Chiral two-photon Rabi model with a cross-Kerr term: fifth level of a sector

A doublet (σz = ±1, σ₊ = σ₋† = |↑⟩⟨↓|) couples to untruncated oscillators a and b. In units of a's quantum,
H = a†a + b†b + 2.5σz + 0.25a†a b†b + 0.25(a²σ₊ + a†²σ₋) + 0.25(b†²σ₊ + b²σ₋).
Enclose the fifth-lowest eigenvalue E among the states that H connects to |0,0,↑⟩ (no quanta in a, none in b).

Bounds are rounded outwards (lower ones down, upper ones up). Gaps and percentage errors come from the printed numbers.

b²σ₋ annihilates |0,0,↑⟩, and a†²σ₋ and b†²σ₊ alternately generate |0,0,↑⟩, |2,0,↓⟩, |2,2,↑⟩, |4,2,↓⟩, |4,4,↑⟩, …. In this chain d(n) = ⟨n|H|n⟩ and β(n) = ⟨n−1|H|n⟩², counting sites from 0.
|2j,2j,↑⟩: d(2j) = 2j + 2j + 2.5 + 0.25(2j)² = j² + 4j + 2.5, β(2j) = 0.0625(2j)(2j−1).
|2j+2,2j,↓⟩: d(2j+1) = (2j+2) + 2j − 2.5 + 0.25(2j+2)(2j) = j² + 5j − 0.5, β(2j+1) = 0.0625(2j+2)(2j+1).
Thus d = 2.5, −0.5, 7.5, 5.5, 14.5, 13.5, 23.5, 23.5, … and β = 0, 0.125, 0.125, 0.75, 0.75, 1.875, 1.875, 3.5, ….

For any weight q > 0, a link can lower the energy by at most qψ(n)² + (β/q)ψ(n−1)², by a completed square. So H ≥ diag R, with R(n) = d(n) − q(n) − β(n+1)/q(n+1) and q(0) = 0. For the tail, q(2j) = 1.25(2j) and q(2j+1) = 0.125(2j+2) give
R(2j) = j² + 4j + 2.5 − 1.25(2j) − 0.5(2j+1) = j² + 0.5j + 2,
R(2j+1) = j² + 5j − 0.5 − 0.125(2j+2) − 0.05(2j+1) = j² + 4.65j − 0.8.
Beyond site 7, R(n) ≥ R(8) = 20 ≥ x = 12.454, so there the pivots of H − x, eliminated inwards by p(n) = d(n) − x − β(n+1)/p(n+1), are at least q(n). From q(8) = 10, rounding down:
p(7): 11.046 − 3.5/10 → 10.696
p(6): 11.046 − 3.5/10.696 → 10.718
p(5): 1.046 − 1.875/10.718 → 0.871
p(4): 2.046 − 1.875/0.871 → −0.107
p(3): −6.954 + 0.75/0.107 → 0.055
p(2): −4.954 − 0.75/0.055 → −18.591
p(1): −12.954 + 0.125/18.591 → −12.948
p(0): −9.954 + 0.125/12.948 → −9.945
With four negative pivots, Sylvester's law of inertia allows at most four levels below x, so E ≥ 12.454.

Cutting the chain after site 7 can only raise each level (Ritz). At x = 12.456, rounding up:
p(7): 11.044 → 11.044
p(6): 11.044 − 3.5/11.044 → 10.728
p(5): 1.044 − 1.875/10.728 → 0.87
p(4): 2.044 − 1.875/0.87 → −0.111
p(3): −6.956 + 0.75/0.111 → −0.199
p(2): −4.956 + 0.75/0.199 → −1.187
p(1): −12.956 + 0.125/1.187 → −12.85
p(0): −9.956 + 0.125/12.85 → −9.946
Five are negative, so E < 12.456.

Likewise, with more digits and enough sites to converge, for levels 1 to 6:
level | uncoupled | lower | upper
1 | −0.5 | −0.5567 | −0.5566
2 | 2.5 | 2.5407 | 2.5408
3 | 5.5 | 5.1076 | 5.1077
4 | 7.5 | 7.8223 | 7.8224
5 | 13.5 | 12.4551 | 12.4552
6 | 14.5 | 15.4356 | 15.4357
Levels 2 and 3 stay at least 2.56 apart.

Levels 4 to 6 have the mean spacing D ≈ 3.81. Each row is a separate certificate, whose pivots keep more digits than the worked ones.
last site kept | lower (pivots) | upper (chain cut there) | gap/D | time
4 | 12.11 | 14.59 | 0.65 | 5 ms
5 | 12.40 | 12.58 | 0.047 | 4 ms
6 | 12.403 | 12.459 | 0.015 | 4 ms
7 | 12.45505 | 12.45518 | 3.4e-5 | 4 ms
8 | 12.455110 | 12.455125 | 3.9e-6 | 4 ms
9 | 12.455123765 | 12.455123779 | 3.7e-9 | 4 ms

The uncertified eigenvector's largest weights are 70% on |6,4,↓⟩ and 28% on |4,4,↑⟩, with ⟨a†a⟩ ≈ 5.43, ⟨b†b⟩ ≈ 4.01 and ⟨σz⟩ ≈ −0.411. Second-order perturbation theory about site 5 gives 13.5 − 1.875/1 − 1.875/10 ≈ 11.438, which is too low by 27% of D.